What an optimal P, Q and G certificate looks like

Example 1: Cu(CH₃)₃ (triplet), in the valence orbitals of 6-31G

Cu(CH₃)₃, trigonal planar at the metal. Its nuclei are fixed at these points, in Å:
Cu 0 0 0
C2 0.955 0 1.654
H3 1.143 1.034 1.98
H4 0.368 −0.517 2.428
H5 1.918 −0.517 1.532
C6 0.955 0 −1.654
H7 1.143 1.034 −1.98
H8 1.918 −0.517 −1.532
H9 0.368 −0.517 −2.428
C10 −1.91 0 0
H11 −2.286 1.034 0
H12 −2.286 −0.517 −0.895
H13 −2.286 −0.517 0.895
We keep 32 electrons in 27 localized ROHF/6-31G valence orbitals of the triplet, freeze 24 core electrons and leave out everything beyond the span of the intrinsic atomic orbitals (built on a minimal ANO-RCC basis, with no 4p shell on Cu). Filled in Hartree–Fock: 1 = d(Cu), 2 = d′(Cu), 3 = d′′(Cu), 4 = d′′′(Cu), 5 = σ(Cu–C2), 6 = σ(Cu–C10), 7 = σ(C2–H3), 8 = σ(C2–H4), 9 = σ(C2–H5), 10 = σ(C6–H7), 11 = σ(C6–H8), 12 = σ(C6–H9), 13 = σ(C10–H11), 14 = σ(C10–H12), 15 = σ(C10–H13). Half filled: 16 = d′′′′(Cu), 17 = sp(C6). Empty: 18 = σ*(C2–Cu–C10), 19 = σ*(C2–H3), 20 = σ*(C2–H4), 21 = σ*(C2–H5), 22 = σ*(C6–H7), 23 = σ*(C6–H8), 24 = σ*(C6–H9), 25 = σ*(C10–H11), 26 = σ*(C10–H12), 27 = σ*(C10–H13).

H is the Hamiltonian in these orbitals, defined by its integrals rounded to doubles, and E₀ is its lowest triplet energy, in this finite basis and not the continuum. Energies are in millihartree, measured from the Hartree–Fock energy, rounded to −1757.31348 hartree. Hartree–Fock means the solution that our iterations reach, which need not be the lowest. Bounds are proved, rounding errors included, and other numbers are only computed. The bounds are rounded outwards, and the windows between them come from the printed numbers. A solve can stop short of its optimum, usually by under 0.1 millihartree, so two solves of the same program can differ slightly.

A lower bound L comes from a semidefinite program that writes H − L as a sum of squares, plus terms that vanish at this electron number and spin. The P, Q and G conditions supply the squares O†O in which O is a sum of terms a_p a_q (P), of terms a†_p a†_q (Q), or of terms a†_p a_q and a constant (G). We take the state with S_z = S.

An upper bound comes from a trial state, for which we try two or more choices of orbitals and starting point, suggested by a rough solve of a larger program that also has squares of cubic operators, and keep the most promising. Apart from the bound, we compute the state's second-order perturbation correction, from a random sample of its terms if there are too many to sum.

A selected-CI trial state of about 500,000 determinants in localized orbitals gives E₀ ≤ −218.0, and second-order perturbation theory would lower its energy by 1.8. P, Q and G give E₀ ≥ −296.9, so the window between the bounds is 78.9 wide.

Each condition splits into blocks by the spin of O. Orbitals are numbered as above, with their spins. Every term of G has its Hartree–Fock mean subtracted. A block's weight is the sum of its squared coefficients, its rank counts its orthogonal squares that weigh over 1 millihartree, and its slack is the mean of its squares in the trial state. The slacks add up to the window, apart from rounding.
block | rank | weight | slack
same-spin P | 16 | 1500 | 1.64
opposite-spin P | 36 | 2400 | 4.48
same-spin Q | 137 | 8400 | 4.89
opposite-spin Q | 173 | 13000 | 9.66
spin-conserving G | 242 | 27000 | 49.15
spin-flip G | 161 | 6200 | 8.99

Let Z be a block's Gram matrix, so that its squares sum to Σ Z_AB A†B over its terms A and B. A term's weight is Z_AA. Completing the square on A splits off Z_AA O†O, with O = Σ_B (Z_AB/Z_AA) B. The bound is tight only if O nearly annihilates the ground state. If Hartree–Fock dominates that state, O is built mostly of terms that annihilate Hartree–Fock, and uses the other terms X to cancel what correlation leaves. If X is nearly orthogonal to the rest of those, its best coefficient is about −Σ_B c_B ⟨X†B⟩/⟨X†X⟩, where the c_B are the coefficients of the terms that annihilate Hartree–Fock. Below, means are in the trial state, in thousandths.

Same-spin P. Here are some of its heaviest terms.
term | orbitals | weight
a23↓ a11↓ | σ*(C6–H8) and σ(C6–H8) | 150
a21↓ a9↓ | σ*(C2–H5) and σ(C2–H5) | 150
a27↓ a15↓ | σ*(C10–H13) and σ(C10–H13) | 150
a22↓ a10↓ | σ*(C6–H7) and σ(C6–H7) | 140
a25↓ a13↓ | σ*(C10–H11) and σ(C10–H11) | 140
a18↓ a17↓ | σ*(C2–Cu–C10) and sp(C6) | 11

Complete the square on a23↓ a11↓. The largest term of O that doesn't annihilate Hartree–Fock is X = a10↓ a2↓, for σ(C6–H7) and d′(Cu), with ⟨X†X⟩ = 987. The largest that do are these.
term B | orbitals | coefficient | ⟨B†B⟩ | ⟨X†B⟩
a23↓ a11↓ | σ*(C6–H8) and σ(C6–H8) | 1.00 | 1.2 | 0
a24↓ a12↓ | σ*(C6–H9) and σ(C6–H9) | 0.39 | 1.2 | 0
a22↓ a10↓ | σ*(C6–H7) and σ(C6–H7) | 0.39 | 1.3 | 2
a23↓ a17↓ | σ*(C6–H8) and sp(C6) | −0.18 | 2.4 | 0
a23↓ a10↓ | σ*(C6–H8) and σ(C6–H7) | −0.10 | 10.7 | −1
a23↓ a12↓ | σ*(C6–H8) and σ(C6–H9) | −0.10 | 10.7 | 0
These suggest −(0.39·2 + 0.10·1)/987 = −0.001 for the coefficient of X, and the certificate has −0.006.
With only the terms that annihilate Hartree–Fock, ⟨O†O⟩ would be 0.96. With all its terms it is 1.0.

Complete the square on a21↓ a9↓. The largest term of O that doesn't annihilate Hartree–Fock is X = a9↓ a1↓, for σ(C2–H5) and d(Cu), with ⟨X†X⟩ = 820. The largest that do are these.
term B | orbitals | coefficient | ⟨B†B⟩ | ⟨X†B⟩
a21↓ a9↓ | σ*(C2–H5) and σ(C2–H5) | 1.00 | 1.2 | −3
a20↓ a8↓ | σ*(C2–H4) and σ(C2–H4) | 0.38 | 1.1 | 0
a19↓ a7↓ | σ*(C2–H3) and σ(C2–H3) | 0.37 | 1.2 | 0
a21↓ a5↓ | σ*(C2–H5) and σ(Cu–C2) | −0.18 | 9.3 | −1
a18↓ a9↓ | σ*(C2–Cu–C10) and σ(C2–H5) | −0.08 | 12.9 | −29
These suggest −(−1.00·3 + 0.18·1 + 0.08·29)/820 = 0.001 for the coefficient of X, and the certificate has 0.008.
With only the terms that annihilate Hartree–Fock, ⟨O†O⟩ would be 1.1. With all its terms it is 1.1.

Opposite-spin P. Here are some of its heaviest terms.
term | orbitals | weight
a25↑ a25↓ | σ*(C10–H11) | 140
a22↑ a22↓ | σ*(C6–H7) | 140
a26↑ a26↓ | σ*(C10–H12) | 140
a27↑ a27↓ | σ*(C10–H13) | 140
a23↑ a23↓ | σ*(C6–H8) | 140
a18↑ a18↓ | σ*(C2–Cu–C10) | 64
a10↑ a22↓ | σ(C6–H7) and σ*(C6–H7) | 39
a11↑ a23↓ | σ(C6–H8) and σ*(C6–H8) | 38

Complete the square on a25↑ a25↓. The largest term of O that doesn't annihilate Hartree–Fock is X = a13↑ a13↓, for σ(C10–H11), with ⟨X†X⟩ = 985. The largest that do are these.
term B | orbitals | coefficient | ⟨B†B⟩ | ⟨X†B⟩
a25↑ a25↓ | σ*(C10–H11) | 1.00 | 8.8 | −90
a27↑ a27↓ | σ*(C10–H13) | 0.31 | 8.7 | −7
a26↑ a26↓ | σ*(C10–H12) | 0.31 | 8.8 | −7
a13↑ a25↓ | σ(C10–H11) and σ*(C10–H11) | 0.11 | 2.2 | 3
a25↑ a18↓ | σ*(C10–H11) and σ*(C2–Cu–C10) | −0.09 | 0.49 | −2
a25↑ a13↓ | σ*(C10–H11) and σ(C10–H11) | −0.09 | 2.6 | 11
a18↑ a18↓ | σ*(C2–Cu–C10) | 0.08 | 2.6 | −2
These suggest −(−1.00·90 − 0.31·7 − 0.31·7 + 0.11·3 + 0.09·2 − 0.09·11 − 0.08·2)/985 = 0.096 for the coefficient of X, and the certificate has 0.114.
With only the terms that annihilate Hartree–Fock, ⟨O†O⟩ would be 13.4. With all its terms it is 2.1.

Complete the square on a18↑ a18↓. The largest term of O that doesn't annihilate Hartree–Fock is X = a5↑ a5↓, for σ(Cu–C2), with ⟨X†X⟩ = 900. The largest that do are these.
term B | orbitals | coefficient | ⟨B†B⟩ | ⟨X†B⟩
a18↑ a18↓ | σ*(C2–Cu–C10) | 1.00 | 2.6 | −27
a19↑ a19↓ | σ*(C2–H3) | 0.19 | 8.8 | −9
a25↑ a25↓ | σ*(C10–H11) | 0.19 | 8.8 | 0
a27↑ a27↓ | σ*(C10–H13) | 0.19 | 8.7 | 0
a20↑ a20↓ | σ*(C2–H4) | 0.19 | 8.7 | −9
a21↑ a21↓ | σ*(C2–H5) | 0.18 | 8.8 | −9
These suggest −(−1.00·27 − 0.19·9 − 0.19·9 − 0.18·9)/900 = 0.036 for the coefficient of X, and the certificate has 0.077.
With only the terms that annihilate Hartree–Fock, ⟨O†O⟩ would be 8.4. With all its terms it is 4.4.

Same-spin Q. Here are some of its heaviest terms.
term | orbitals | weight
a†4↑ a†3↑ | d′′′(Cu) and d′′(Cu) | 390
a†4↑ a†2↑ | d′′′(Cu) and d′(Cu) | 380
a†3↑ a†2↑ | d′′(Cu) and d′(Cu) | 370
a†2↑ a†1↑ | d′(Cu) and d(Cu) | 340
a†16↑ a†1↑ | d′′′′(Cu) and d(Cu) | 330
a†16↑ a†2↑ | d′′′′(Cu) and d′(Cu) | 320
a†16↑ a†3↑ | d′′′′(Cu) and d′′(Cu) | 320
a†4↑ a†1↑ | d′′′(Cu) and d(Cu) | 290

Complete the square on a†4↑ a†3↑. Its largest terms are these.
term B | orbitals | coefficient | ⟨B†B⟩
a†4↑ a†3↑ | d′′′(Cu) and d′′(Cu) | 1.00 | 0.0045
a†16↑ a†2↑ | d′′′′(Cu) and d′(Cu) | 0.08 | under 0.001
a†3↑ a†1↑ | d′′(Cu) and d(Cu) | −0.06 | under 0.001
a†18↑ a†3↑ | σ*(C2–Cu–C10) and d′′(Cu) | −0.03 | 0.27
With only the terms that annihilate Hartree–Fock, ⟨O†O⟩ would be 0.00. With all its terms it is 0.01.

Opposite-spin Q. Here are some of its heaviest terms.
term | orbitals | weight
a†2↑ a†2↓ | d′(Cu) | 410
a†3↑ a†3↓ | d′′(Cu) | 410
a†4↑ a†4↓ | d′′′(Cu) | 410
a†3↑ a†4↓ | d′′(Cu) and d′′′(Cu) | 350
a†2↑ a†4↓ | d′(Cu) and d′′′(Cu) | 340
a†2↑ a†3↓ | d′(Cu) and d′′(Cu) | 330
a†3↑ a†2↓ | d′′(Cu) and d′(Cu) | 330
a†4↑ a†3↓ | d′′′(Cu) and d′′(Cu) | 320

Complete the square on a†2↑ a†2↓. The largest term of O that doesn't annihilate Hartree–Fock is X = a†18↑ a†18↓, for σ*(C2–Cu–C10), with ⟨X†X⟩ = 966. The largest that do are these.
term B | orbitals | coefficient | ⟨B†B⟩ | ⟨X†B⟩
a†2↑ a†2↓ | d′(Cu) | 1.00 | 0.0096 | −2
a†3↑ a†3↓ | d′′(Cu) | 0.11 | 0.0084 | −2
a†16↑ a†16↓ | d′′′′(Cu) | 0.10 | 0.82 | 2
a†1↑ a†1↓ | d(Cu) | 0.09 | 0.21 | −4
a†4↑ a†4↓ | d′′′(Cu) | 0.08 | 0.15 | −11
These suggest −(−1.00·2 − 0.11·2 + 0.10·2 − 0.09·4 − 0.08·11)/966 = 0.003 for the coefficient of X, and the certificate has 0.009.
With only the terms that annihilate Hartree–Fock, ⟨O†O⟩ would be 0.03. With all its terms it is 0.05.

Spin-conserving G. Here are some of its heaviest terms.
term | orbitals | weight
a†13↑ a25↑ | σ*(C10–H11) → σ(C10–H11) | 430
a†10↑ a22↑ | σ*(C6–H7) → σ(C6–H7) | 410
a†13↓ a25↓ | σ*(C10–H11) → σ(C10–H11) | 360
a†9↓ a21↓ | σ*(C2–H5) → σ(C2–H5) | 360
a†10↓ a22↓ | σ*(C6–H7) → σ(C6–H7) | 350
a†11↓ a23↓ | σ*(C6–H8) → σ(C6–H8) | 340
a†19↑ a19↑ | σ*(C2–H3) | 270
a†26↑ a26↑ | σ*(C10–H12) | 270

Complete the square on a†13↑ a25↑. The largest term of O that doesn't annihilate Hartree–Fock is X = a†25↓ a13↓, for σ(C10–H11) → σ*(C10–H11), with ⟨X†X⟩ = 987. The largest that do are these.
term B | orbitals | coefficient | ⟨B†B⟩ | ⟨X†B⟩
a†13↑ a25↑ | σ*(C10–H11) → σ(C10–H11) | 1.00 | 10.1 | −90
a†13↓ a25↓ | σ*(C10–H11) → σ(C10–H11) | 0.69 | 9.7 | 0
a†14↑ a26↑ | σ*(C10–H12) → σ(C10–H12) | 0.18 | 10.2 | −18
a†15↑ a27↑ | σ*(C10–H13) → σ(C10–H13) | 0.18 | 10.0 | −17
a†26↓ a26↓ | σ*(C10–H12) | 0.14 | 10.9 | 0
a†27↓ a27↓ | σ*(C10–H13) | 0.14 | 10.7 | 0
These suggest −(−1.00·90 − 0.18·18 − 0.18·17)/987 = 0.098 for the coefficient of X, and the certificate has 0.122.
With only the terms that annihilate Hartree–Fock, ⟨O†O⟩ would be 25.8. With all its terms it is 1.5.

Complete the square on a†11↓ a23↓. The largest term of O that doesn't annihilate Hartree–Fock is X = a†23↑ a11↑, for σ(C6–H8) → σ*(C6–H8), with ⟨X†X⟩ = 987. The largest that do are these.
term B | orbitals | coefficient | ⟨B†B⟩ | ⟨X†B⟩
a†11↓ a23↓ | σ*(C6–H8) → σ(C6–H8) | 1.00 | 10.1 | −87
a†11↑ a23↑ | σ*(C6–H8) → σ(C6–H8) | 0.81 | 10.0 | 0
a†12↓ a24↓ | σ*(C6–H9) → σ(C6–H9) | 0.21 | 10.1 | −17
a†10↓ a22↓ | σ*(C6–H7) → σ(C6–H7) | 0.21 | 10.2 | −17
a†22↑ a22↑ | σ*(C6–H7) | 0.16 | 12.0 | 0
a†24↑ a24↑ | σ*(C6–H9) | 0.16 | 12.2 | 0
a†12↑ a12↑ | σ(C6–H9) | 0.16 | 11.0 | 0
These suggest −(−1.00·87 − 0.21·17 − 0.21·17)/987 = 0.095 for the coefficient of X, and the certificate has 0.124.
With only the terms that annihilate Hartree–Fock, ⟨O†O⟩ would be 30.1. With all its terms it is 2.0.

Spin-flip G. Here are some of its heaviest terms.
term | orbitals | weight
a†25↑ a25↓ | σ*(C10–H11) | 150
a†23↑ a23↓ | σ*(C6–H8) | 150
a†24↑ a24↓ | σ*(C6–H9) | 150
a†27↑ a27↓ | σ*(C10–H13) | 150
a†21↑ a21↓ | σ*(C2–H5) | 150
a†11↓ a23↑ | σ*(C6–H8) → σ(C6–H8) | 120
a†10↓ a22↑ | σ*(C6–H7) → σ(C6–H7) | 120
a†15↓ a27↑ | σ*(C10–H13) → σ(C10–H13) | 110

Complete the square on a†25↑ a25↓. The largest term of O that doesn't annihilate Hartree–Fock is X = a†25↑ a13↓, for σ(C10–H11) → σ*(C10–H11), with ⟨X†X⟩ = 985. The largest that do are these.
term B | orbitals | coefficient | ⟨B†B⟩ | ⟨X†B⟩
a†25↑ a25↓ | σ*(C10–H11) | 1.00 | 2.0 | 3
a†13↑ a13↓ | σ(C10–H11) | 0.55 | 2.5 | −11
a†13↑ a25↓ | σ*(C10–H11) → σ(C10–H11) | 0.25 | 8.7 | 90
a†26↑ a26↓ | σ*(C10–H12) | 0.13 | 2.1 | 0
a†27↑ a27↓ | σ*(C10–H13) | 0.13 | 2.0 | 0
a†22↑ a22↓ | σ*(C6–H7) | −0.13 | 2.5 | 0
a†24↑ a24↓ | σ*(C6–H9) | −0.13 | 2.5 | 0
These suggest −(1.00·3 − 0.55·11 + 0.25·90)/985 = −0.020 for the coefficient of X, and the certificate has −0.021.
With only the terms that annihilate Hartree–Fock, ⟨O†O⟩ would be 2.0. With all its terms it is 1.7.

Complete the square on a†24↑ a24↓. The largest term of O that doesn't annihilate Hartree–Fock is X = a†24↑ a12↓, for σ(C6–H9) → σ*(C6–H9), with ⟨X†X⟩ = 984. The largest that do are these.
term B | orbitals | coefficient | ⟨B†B⟩ | ⟨X†B⟩
a†24↑ a24↓ | σ*(C6–H9) | 1.00 | 2.5 | −22
a†12↑ a12↓ | σ(C6–H9) | 0.57 | 2.7 | 9
a†12↑ a24↓ | σ*(C6–H9) → σ(C6–H9) | 0.29 | 8.3 | 87
a†25↑ a25↓ | σ*(C10–H11) | −0.13 | 2.0 | 0
a†19↑ a19↓ | σ*(C2–H3) | −0.13 | 2.1 | 0
a†26↑ a26↓ | σ*(C10–H12) | −0.13 | 2.1 | 0
a†21↑ a21↓ | σ*(C2–H5) | −0.13 | 2.1 | 0
These suggest −(−1.00·22 + 0.57·9 + 0.29·87)/984 = −0.008 for the coefficient of X, and the certificate has −0.012.
With only the terms that annihilate Hartree–Fock, ⟨O†O⟩ would be 1.8. With all its terms it is 1.7.

Example 2: H₃C···Cl···OCHO with Cl 2.98 Å from C2 and 1.78 Å from O6 (doublet), in 6-31G

The definitions and methods carry over from above, with every symbol now referring to this example.

The reacting complex H₃C···Cl···OCHO, with Cl 2.98 Å from C2 and 1.78 Å from O6, in a straight line. Its nuclei are fixed at these points, in Å:
Cl 0.45 0.442 0
C2 −0.242 3.34 0
H3 0.666 3.928 0
H4 −0.822 3.573 0.884
H5 −0.822 3.573 −0.884
O6 0.863 −1.29 0
C7 −0.229 −2.035 0
O8 −1.349 −1.625 0
H9 0.051 −3.099 0
We keep 31 electrons in 48 localized ROHF/6-31G orbitals of the doublet, and freeze 18 core electrons. Filled in Hartree–Fock: 1 = s(Cl), 2 = pz(Cl), 3 = p(Cl), 4 = σ(Cl–O6), 5 = σ(C2–H3), 6 = σ(C2–H4), 7 = σ(C2–H5), 8 = sp(O6), 9 = pz(O6), 10 = σ(O6–C7), 11 = σ(C7–O8), 12 = πz(C7–O8), 13 = σ(C7–H9), 14 = sp(O8), 15 = p(O8). Half filled: 16 = sp(C2). Empty: 17 = σ*(Cl–O6), 18 = σ*(C2–H3), 19 = σ*(C2–H4), 20 = σ*(C2–H5), 21 = σ*(O6–C7), 22 = σ*(C7–O8), 23 = πz*(C7–O8), 24 = σ*(C7–H9). Outer (empty, and beyond the valence shells): 25–28 = s, px, py, pz on Cl; 29–32 = s, px, py, pz on C2; 33 = s on H3; 34 = s on H4; 35 = s on H5; 36–39 = s, px, py, pz on O6; 40–43 = s, px, py, pz on C7; 44–47 = s, px, py, pz on O8; 48 = s on H9.

H is the Hamiltonian in these orbitals, defined by its integrals rounded to doubles, and E₀ is its lowest doublet energy, in this finite basis and not the continuum. Energies are in millihartree, measured from the Hartree–Fock energy, rounded to −686.99303 hartree.

A selected-CI trial state of about 1 million determinants in localized orbitals gives E₀ ≤ −487.6, and second-order perturbation theory would lower its energy by 20.8. P, Q and G give E₀ ≥ −663.6, so the window between the bounds is 176.0 wide.

block | rank | weight | slack
same-spin P | 591 | 30000 | 10.94
opposite-spin P | 725 | 34000 | 18.60
same-spin Q | 28 | 1100 | 2.50
opposite-spin Q | 68 | 5600 | 15.31
spin-conserving G | 633 | 69000 | 109.79
spin-flip G | 442 | 17000 | 18.83

Same-spin P. Here are some of its heaviest terms.
term | orbitals | weight
a33↑ a5↑ | outer s(H3) and σ(C2–H3) | 430
a34↑ a6↑ | outer s(H4) and σ(C2–H4) | 430
a34↓ a6↓ | outer s(H4) and σ(C2–H4) | 390
a33↓ a5↓ | outer s(H3) and σ(C2–H3) | 390
a48↓ a13↓ | outer s(H9) and σ(C7–H9) | 350
a48↑ a13↑ | outer s(H9) and σ(C7–H9) | 340
a46↓ a15↓ | outer py(O8) and p(O8) | 330
a46↑ a15↑ | outer py(O8) and p(O8) | 320

Complete the square on a33↑ a5↑. Its largest terms are these.
term B | orbitals | coefficient | ⟨B†B⟩
a33↑ a5↑ | outer s(H3) and σ(C2–H3) | 1.00 | 0.077
a18↑ a5↑ | σ*(C2–H3) and σ(C2–H3) | 0.38 | 1.9
a33↑ a16↑ | outer s(H3) and sp(C2) | −0.19 | 1.0
a33↑ a6↑ | outer s(H3) and σ(C2–H4) | −0.10 | 1.0
a33↑ a7↑ | outer s(H3) and σ(C2–H5) | −0.10 | 1.0
a33↑ a30↑ | outer s(H3) and outer px(C2) | −0.05 | 0.0021
a31↑ a5↑ | outer py(C2) and σ(C2–H3) | 0.04 | 3.6
a18↑ a16↑ | σ*(C2–H3) and sp(C2) | −0.04 | 8.8
With only the terms that annihilate Hartree–Fock, ⟨O†O⟩ would be 0.19. With all its terms it is 0.19.

Complete the square on a34↓ a6↓. Its largest terms are these.
term B | orbitals | coefficient | ⟨B†B⟩
a34↓ a6↓ | outer s(H4) and σ(C2–H4) | 1.00 | 0.038
a19↓ a6↓ | σ*(C2–H4) and σ(C2–H4) | 0.47 | 0.71
a34↓ a5↓ | outer s(H4) and σ(C2–H3) | −0.11 | 1.1
a34↓ a7↓ | outer s(H4) and σ(C2–H5) | −0.11 | 1.1
a34↓ a19↓ | outer s(H4) and σ*(C2–H4) | −0.06 | 0.011
a34↓ a16↓ | outer s(H4) and sp(C2) | −0.04 | 0.0049
a34↓ a32↓ | outer s(H4) and outer pz(C2) | −0.04 | 0.0015
With only the terms that annihilate Hartree–Fock, ⟨O†O⟩ would be 0.10. With all its terms it is 0.09.

Opposite-spin P. Here are some of its heaviest terms.
term | orbitals | weight
a5↑ a33↓ | σ(C2–H3) and outer s(H3) | 310
a7↑ a35↓ | σ(C2–H5) and outer s(H5) | 310
a33↑ a33↓ | outer s(H3) | 280
a34↑ a34↓ | outer s(H4) | 280
a48↑ a48↓ | outer s(H9) | 270
a13↑ a48↓ | σ(C7–H9) and outer s(H9) | 270
a35↑ a7↓ | outer s(H5) and σ(C2–H5) | 260
a33↑ a5↓ | outer s(H3) and σ(C2–H3) | 260

Complete the square on a5↑ a33↓. The largest term of O that doesn't annihilate Hartree–Fock is X = a5↑ a5↓, for σ(C2–H3), with ⟨X†X⟩ = 983. The largest that do are these.
term B | orbitals | coefficient | ⟨B†B⟩ | ⟨X†B⟩
a5↑ a33↓ | σ(C2–H3) and outer s(H3) | 1.00 | 0.28 | 2
a33↑ a5↓ | outer s(H3) and σ(C2–H3) | −0.45 | 0.23 | −1
a5↑ a18↓ | σ(C2–H3) and σ*(C2–H3) | 0.44 | 2.7 | −14
a33↑ a33↓ | outer s(H3) | −0.26 | 0.71 | −25
a18↑ a18↓ | σ*(C2–H3) | −0.20 | 6.9 | −79
a18↑ a33↓ | σ*(C2–H3) and outer s(H3) | −0.19 | 0.042 | −5
a16↑ a33↓ | sp(C2) and outer s(H3) | −0.17 | 1.0 | 0
These suggest −(1.00·2 + 0.45·1 − 0.44·14 + 0.26·25 + 0.20·79 + 0.19·5)/983 = −0.020 for the coefficient of X, and the certificate has −0.023.
With only the terms that annihilate Hartree–Fock, ⟨O†O⟩ would be 0.56. With all its terms it is 0.17.

Complete the square on a33↑ a33↓. The largest term of O that doesn't annihilate Hartree–Fock is X = a5↑ a5↓, for σ(C2–H3), with ⟨X†X⟩ = 983. The largest that do are these.
term B | orbitals | coefficient | ⟨B†B⟩ | ⟨X†B⟩
a33↑ a33↓ | outer s(H3) | 1.00 | 0.71 | −25
a18↑ a18↓ | σ*(C2–H3) | 0.38 | 6.9 | −79
a5↑ a33↓ | σ(C2–H3) and outer s(H3) | −0.28 | 0.28 | 2
a18↑ a33↓ | σ*(C2–H3) and outer s(H3) | 0.26 | 0.042 | −5
a33↑ a18↓ | outer s(H3) and σ*(C2–H3) | 0.24 | 0.028 | −4
a18↑ a5↓ | σ*(C2–H3) and σ(C2–H3) | −0.24 | 2.3 | 12
a33↑ a5↓ | outer s(H3) and σ(C2–H3) | −0.22 | 0.23 | −1
These suggest −(−1.00·25 − 0.38·79 − 0.28·2 − 0.26·5 − 0.24·4 − 0.24·12 + 0.22·1)/983 = 0.062 for the coefficient of X, and the certificate has 0.076.
With only the terms that annihilate Hartree–Fock, ⟨O†O⟩ would be 3.9. With all its terms it is 0.42.

Same-spin Q. Here are some of its heaviest terms.
term | orbitals | weight
a†17↑ a†4↑ | σ*(Cl–O6) and σ(Cl–O6) | 110
a†17↓ a†4↓ | σ*(Cl–O6) and σ(Cl–O6) | 97
a†21↑ a†10↑ | σ*(O6–C7) and σ(O6–C7) | 81
a†17↑ a†1↑ | σ*(Cl–O6) and s(Cl) | 77
a†22↑ a†11↑ | σ*(C7–O8) and σ(C7–O8) | 72
a†21↓ a†10↓ | σ*(O6–C7) and σ(O6–C7) | 71
a†17↓ a†1↓ | σ*(Cl–O6) and s(Cl) | 65
a†22↓ a†11↓ | σ*(C7–O8) and σ(C7–O8) | 61

Complete the square on a†17↑ a†4↑. The largest term of O that doesn't annihilate Hartree–Fock is X = a†38↑ a†17↑, for outer py(O6) and σ*(Cl–O6), with ⟨X†X⟩ = 961. The largest that do are these.
term B | orbitals | coefficient | ⟨B†B⟩ | ⟨X†B⟩
a†17↑ a†4↑ | σ*(Cl–O6) and σ(Cl–O6) | 1.00 | 4.2 | −13
a†21↑ a†10↑ | σ*(O6–C7) and σ(O6–C7) | −0.30 | 3.1 | 0
a†17↑ a†8↑ | σ*(Cl–O6) and sp(O6) | 0.19 | 6.8 | 2
a†17↑ a†10↑ | σ*(Cl–O6) and σ(O6–C7) | 0.18 | 10.5 | 2
a†25↑ a†1↑ | outer s(Cl) and s(Cl) | −0.17 | 4.1 | 0
These suggest −(−1.00·13 + 0.19·2 + 0.18·2)/961 = 0.013 for the coefficient of X, and the certificate has 0.011.
With only the terms that annihilate Hartree–Fock, ⟨O†O⟩ would be 3.0. With all its terms it is 2.9.

Opposite-spin Q. Here are some of its heaviest terms.
term | orbitals | weight
a†14↑ a†14↓ | sp(O8) | 350
a†8↑ a†8↓ | sp(O6) | 340
a†1↑ a†1↓ | s(Cl) | 330
a†13↑ a†13↓ | σ(C7–H9) | 230
a†7↑ a†7↓ | σ(C2–H5) | 220
a†11↑ a†11↓ | σ(C7–O8) | 200
a†10↑ a†10↓ | σ(O6–C7) | 180
a†15↑ a†15↓ | p(O8) | 140

Complete the square on a†14↑ a†14↓. The largest term of O that doesn't annihilate Hartree–Fock is X = a†23↑ a†23↓, for πz*(C7–O8), with ⟨X†X⟩ = 947. The largest that do are these.
term B | orbitals | coefficient | ⟨B†B⟩ | ⟨X†B⟩
a†14↑ a†14↓ | sp(O8) | 1.00 | 2.9 | −21
a†15↑ a†15↓ | p(O8) | 0.27 | 3.8 | −7
a†12↑ a†12↓ | πz(C7–O8) | 0.25 | 18.6 | −122
a†11↑ a†11↓ | σ(C7–O8) | 0.21 | 3.1 | −7
a†23↑ a†12↓ | πz*(C7–O8) and πz(C7–O8) | −0.13 | 14.0 | −26
These suggest −(−1.00·21 − 0.27·7 − 0.25·122 − 0.21·7 + 0.13·26)/947 = 0.054 for the coefficient of X, and the certificate has 0.082.
With only the terms that annihilate Hartree–Fock, ⟨O†O⟩ would be 7.7. With all its terms it is 4.0.

Spin-conserving G. Here are some of its heaviest terms.
term | orbitals | weight
a†11↓ a22↓ | σ*(C7–O8) → σ(C7–O8) | 500
a†11↑ a22↑ | σ*(C7–O8) → σ(C7–O8) | 490
a†5↑ a33↑ | outer s(H3) → σ(C2–H3) | 450
a†6↑ a34↑ | outer s(H4) → σ(C2–H4) | 440
a†7↓ a35↓ | outer s(H5) → σ(C2–H5) | 420
a†10↑ a21↑ | σ*(O6–C7) → σ(O6–C7) | 400
a†10↓ a21↓ | σ*(O6–C7) → σ(O6–C7) | 400
a†14↓ a44↓ | outer s(O8) → sp(O8) | 390

Complete the square on a†11↓ a22↓. The largest term of O that doesn't annihilate Hartree–Fock is X = a†23↑ a12↑, for πz(C7–O8) → πz*(C7–O8), with ⟨X†X⟩ = 957. The largest that do are these.
term B | orbitals | coefficient | ⟨B†B⟩ | ⟨X†B⟩
a†11↓ a22↓ | σ*(C7–O8) → σ(C7–O8) | 1.00 | 7.6 | −43
a†11↑ a22↑ | σ*(C7–O8) → σ(C7–O8) | 0.75 | 7.6 | −26
a†12↓ a23↓ | πz*(C7–O8) → πz(C7–O8) | 0.29 | 26.1 | −122
a†11↓ a45↓ | outer px(O8) → σ(C7–O8) | 0.26 | 0.70 | −3
a†12↓ a47↓ | outer pz(O8) → πz(C7–O8) | 0.25 | 3.2 | −17
a†12↑ a23↑ | πz*(C7–O8) → πz(C7–O8) | 0.25 | 26.1 | 0
These suggest −(−1.00·43 − 0.75·26 − 0.29·122 − 0.26·3 − 0.25·17)/957 = 0.108 for the coefficient of X, and the certificate has 0.163.
With only the terms that annihilate Hartree–Fock, ⟨O†O⟩ would be 95.7. With all its terms it is 8.0.

Complete the square on a†5↑ a33↑. The largest term of O that doesn't annihilate Hartree–Fock is X = a†33↓ a5↓, for σ(C2–H3) → outer s(H3), with ⟨X†X⟩ = 986. The largest that do are these.
term B | orbitals | coefficient | ⟨B†B⟩ | ⟨X†B⟩
a†5↑ a33↑ | outer s(H3) → σ(C2–H3) | 1.00 | 1.0 | −25
a†5↓ a33↓ | outer s(H3) → σ(C2–H3) | 0.52 | 1.1 | 0
a†5↑ a18↑ | σ*(C2–H3) → σ(C2–H3) | 0.29 | 8.6 | −5
a†5↓ a5↓ | σ(C2–H3) | −0.17 | 13.5 | −2
a†16↑ a33↑ | outer s(H3) → sp(C2) | −0.17 | 0.11 | 4
a†5↓ a18↓ | σ*(C2–H3) → σ(C2–H3) | 0.16 | 8.9 | 0
a†33↑ a33↑ | outer s(H3) | −0.14 | 1.1 | 0
a†18↓ a18↓ | σ*(C2–H3) | −0.14 | 9.6 | 0
These suggest −(−1.00·25 − 0.29·5 + 0.17·2 − 0.17·4)/986 = 0.027 for the coefficient of X, and the certificate has 0.037.
With only the terms that annihilate Hartree–Fock, ⟨O†O⟩ would be 3.0. With all its terms it is 0.62.

Spin-flip G. Here are some of its heaviest terms.
term | orbitals | weight
a†5↑ a33↓ | outer s(H3) → σ(C2–H3) | 230
a†7↑ a35↓ | outer s(H5) → σ(C2–H5) | 230
a†13↑ a48↓ | outer s(H9) → σ(C7–H9) | 200
a†6↓ a34↑ | outer s(H4) → σ(C2–H4) | 190
a†5↓ a33↑ | outer s(H3) → σ(C2–H3) | 190
a†13↓ a48↑ | outer s(H9) → σ(C7–H9) | 180
a†5↓ a18↑ | σ*(C2–H3) → σ(C2–H3) | 160
a†11↓ a22↑ | σ*(C7–O8) → σ(C7–O8) | 130

Complete the square on a†5↑ a33↓. The largest term of O that doesn't annihilate Hartree–Fock is X = a†18↑ a5↓, for σ(C2–H3) → σ*(C2–H3), with ⟨X†X⟩ = 984. The largest that do are these.
term B | orbitals | coefficient | ⟨B†B⟩ | ⟨X†B⟩
a†5↑ a33↓ | outer s(H3) → σ(C2–H3) | 1.00 | 0.86 | 5
a†5↑ a18↓ | σ*(C2–H3) → σ(C2–H3) | 0.34 | 6.9 | 79
a†16↑ a33↓ | outer s(H3) → sp(C2) | −0.18 | 0.11 | −2
a†5↑ a5↓ | σ(C2–H3) | 0.13 | 3.3 | −12
a†18↑ a33↓ | outer s(H3) → σ*(C2–H3) | 0.11 | 1.1 | 2
These suggest −(1.00·5 + 0.34·79 + 0.18·2 − 0.13·12 + 0.11·2)/984 = −0.031 for the coefficient of X, and the certificate has −0.035.
With only the terms that annihilate Hartree–Fock, ⟨O†O⟩ would be 1.9. With all its terms it is 0.16.

Complete the square on a†11↓ a22↑. The largest term of O that doesn't annihilate Hartree–Fock is X = a†22↓ a11↑, for σ(C7–O8) → σ*(C7–O8), with ⟨X†X⟩ = 982. The largest that do are these.
term B | orbitals | coefficient | ⟨B†B⟩ | ⟨X†B⟩
a†11↓ a22↑ | σ*(C7–O8) → σ(C7–O8) | 1.00 | 3.3 | 47
a†12↓ a47↑ | outer pz(O8) → πz(C7–O8) | 0.28 | 1.2 | 6
a†11↓ a41↑ | outer px(C7) → σ(C7–O8) | 0.27 | 0.14 | 6
a†11↓ a45↑ | outer px(O8) → σ(C7–O8) | 0.27 | 0.35 | 9
a†15↓ a46↑ | outer py(O8) → p(O8) | 0.24 | 2.1 | 7
These suggest −(1.00·47 + 0.28·6 + 0.27·6 + 0.27·9 + 0.24·7)/982 = −0.055 for the coefficient of X, and the certificate has −0.093.
With only the terms that annihilate Hartree–Fock, ⟨O†O⟩ would be 11.3. With all its terms it is 3.2.